Temple's bound by hand for the lowest S level of charges −1, −1, +4 with masses 2, 1, 20

Particles 1, 2 and 3 have charges −1, −1, +4 and masses 2, 1, 20, and move in continuous space. With ħ = 1,
H = p₁²/4 + p₂²/2 + p₃²/40 − 4/r₁ − 4/r₂ + 1/r₁₂,
where r₁ and r₂ are measured from particle 3 and p₃ = −p₁ − p₂.
The S sector has L = 0 and even parity. Its continuum starts at E∞ = −14.54545454…, the 1s energy of the pair (1, 3), whose reduced mass is about 1.818. Enclose its lowest level E₁ with a single exponential, relative to the binding energy B = E∞ − E₁.

Bounds are rounded outwards (lower ones down, upper ones up). Gaps and the final percentages come from the printed numbers.

Removing the recoil. Particle 3's kinetic energy and a share of particle 1's attraction form a hydrogenic problem, so p₃²/40 − 0.364/r₁ ≥ −20 × 0.364²/2. That leaves an atom with a fixed centre:
H ≥ H′ = p₁²/4 + p₂²/2 − 3.636/r₁ − 4/r₂ + 1/r₁₂ − 1.32496

The next level. Removing the positive term 1/r₁₂ lowers the first levels to −22.54545… (1s1s), −16.54545… (1s2s) and −15.43434… (1s3s). On 1s1s and 1s2s, r₁₂ has the matrix D ≈ [0.4380, −0.1281; −0.1281, 1.517], and by Cauchy–Schwarz 1/r₁₂ is at least the operator that is D⁻¹ on them and 0 elsewhere (Bazley's projection). Adding D⁻¹ to their energies gives [−20.20453, 0.19767; 0.19767, −15.86956], with eigenvalues −20.214 and −15.861. 1s3s and the higher states stay put, so, rounding down, E₂ ≥ −15.87. With no level in between, (H − E₁)(H + 15.87) ≥ 0, which is Temple's E₁ ≥ ⟨H⟩ − σ²/(−15.87 − ⟨H⟩) for a state with ⟨H⟩ < −15.87 and variance σ².

An uncorrelated function. Take φ = exp(−7.2r₁ − 3.4r₂), with θᵢ the angle at particle i:
Hφ/φ = −20.325 − 0.04/r₁ − 0.43/r₂ + 1/r₁₂ − 1.224 cos θ₃.
Here ⟨1/r₁⟩ = 7.2, ⟨1/r₂⟩ = 3.4, ⟨1/r₁₂⟩ ≈ 2.812593 and ⟨cos θ₃⟩ = 0, so ⟨H⟩ ≈ −20.325000 − 0.288000 − 1.462000 + 2.812593 = −19.262407, which rounds up to −19.2624. Also ⟨1/r₁₂²⟩ ≈ 13.85004, ⟨1/r₁²⟩ = 103.68, ⟨1/(r₁r₁₂)⟩ ≈ 21.96141, ⟨1/r₂²⟩ = 23.12, ⟨1/(r₂r₁₂)⟩ ≈ 13.18556, ⟨cos² θ₃⟩ = 1/3 and ⟨cos θ₃/r₁₂⟩ ≈ 0.5031590. The covariances of 1/r₁, 1/r₂, 1/r₁₂ and cos θ₃ are
[51.840, 0, 1.7107, 0; 0, 11.560, 3.6227, 0; 1.7107, 3.6227, 5.9394, 0.50316; 0, 0, 0.50316, 0.33333].
Weighted by the coefficients in Hφ/φ, the diagonal gives 0.0829 + 2.1374 + 5.9394 + 0.4994 and the cross terms −4.4841, so σ² ≈ 4.175. Subtracting 4.175/3.3924 gives −20.494 ≤ E₁ ≤ −19.2624.

A correlated function. Take φ = exp(−7.2r₁ − 3.6r₂ + 0.3r₁₂):
Hφ/φ = −21.1275 − 0.04/r₁ − 0.22/r₂ + 0.55/r₁₂ + 1.08 cos θ₁ + 1.08 cos θ₂ − 1.296 cos θ₃.
Here ⟨1/r₁⟩ ≈ 7.0751, ⟨1/r₂⟩ ≈ 3.3503, ⟨1/r₁₂⟩ ≈ 2.6965, ⟨cos θ₁⟩ = 17724/42587, ⟨cos θ₂⟩ = 35448/42587 and ⟨cos θ₃⟩ = −1477/42587, so ⟨H⟩ ≈ −21.12750 − 0.28300 − 0.73707 + 1.48308 + 0.44948 + 0.89896 + 0.04495 = −19.2711, which rounds up to −19.271. The covariances of 1/r₁, 1/r₂, 1/r₁₂, cos θ₁, cos θ₂ and cos θ₃ are
[50.6, −0.144, 1.73, −0.852, 0.480, 0.0710; −0.144, 11.5, 3.46, 0.480, −0.448, 0.0187; 1.73, 3.46, 5.33, −0.135, −0.269, 0.480; −0.852, 0.480, −0.135, 0.276, −0.0374, −0.237; 0.480, −0.448, −0.269, −0.0374, 0.0838, −0.0622; 0.0710, 0.0187, 0.480, −0.237, −0.0622, 0.331].
Weighted by the coefficients in Hφ/φ, the diagonal gives 0.081 + 0.557 + 1.612 + 0.322 + 0.098 + 0.556 and the cross terms −1.295, so σ² ≈ 1.93. Subtracting 1.93/3.401 gives −19.839 ≤ E₁ ≤ −19.271.

For scale, a separate calculation with 91 Hylleraas terms gives −19.317624 ≤ E₁ ≤ −19.317573, whose upper end gives B ≈ 4.77. These are several choices of exp(−αr₁ − βr₂ + γr₁₂), some tuned on a coarse grid:
choice | α, β, γ | E₁ ≤ | σ² | E₁ ≥ | gap/B
hydrogenic | 80/11, 3.8095…, 0 | −19.100 | 6.03 | −20.97 | 0.39
tuned for ⟨H⟩ at γ = 0 | 7.2, 3.2, 0 | −19.280 | 4.633 | −20.639 | 0.28
tuned for Temple at γ = 0 | 7.2, 3.4, 0 | −19.2624 | 4.175 | −20.494 | 0.26
tuned for ⟨H⟩ | 7.2, 3.4, 0.2 | −19.288 | 2.477 | −20.013 | 0.15
tuned for Temple | 7.2, 3.6, 0.3 | −19.271 | 1.93 | −19.839 | 0.12
exact cusps | 80/11, 3.8095…, 2/3 | −19.180 | 4.27 | −20.471 | 0.27

One more term, ψ = (1 + t f) exp(−7.2r₁ − 3.6r₂ + 0.3r₁₂), with t chosen for the lower bound:
f | t | E₁ ≤ | σ² | E₁ ≥ | gap/B
r₁₂² | −0.17 | −19.246 | 1.6443 | −19.734 | 0.10
r₁r₂ cos θ₃ | 0.56 | −19.2973 | 1.154 | −19.635 | 0.071
(r₁ − r₂)² | 0.12 | −19.282 | 1.663 | −19.770 | 0.10
r₁r₂ | −0.14 | −19.267 | 1.84 | −19.809 | 0.11
r₂² | 0.39 | −19.26069 | 1.7914 | −19.790 | 0.11
The table leaves out f = r₁₂, r₁, r₂ and (r₁₂ − r₂), each of which removes under 3% of the lower bound's error. For f = r₁r₂ cos θ₃, in Lehmann's form, E₁ ≥ −15.87 + ‖(H + 15.87)ψ‖²/⟨ψ|H + 15.87|ψ⟩ ≈ −15.87 − (13.50 − 2.197t + 1.877t²)/(3.401 + 0.07533t − 0.08827t²), which at t = 0.56 is at least −19.635.

Measured from −19.317573, that function's upper bound is 0.43% of B higher and its lower bound 6.7% lower, against 68% without repulsion. Bazley's small matrix itself gives E₁ ≥ −20.22, which is 19% lower.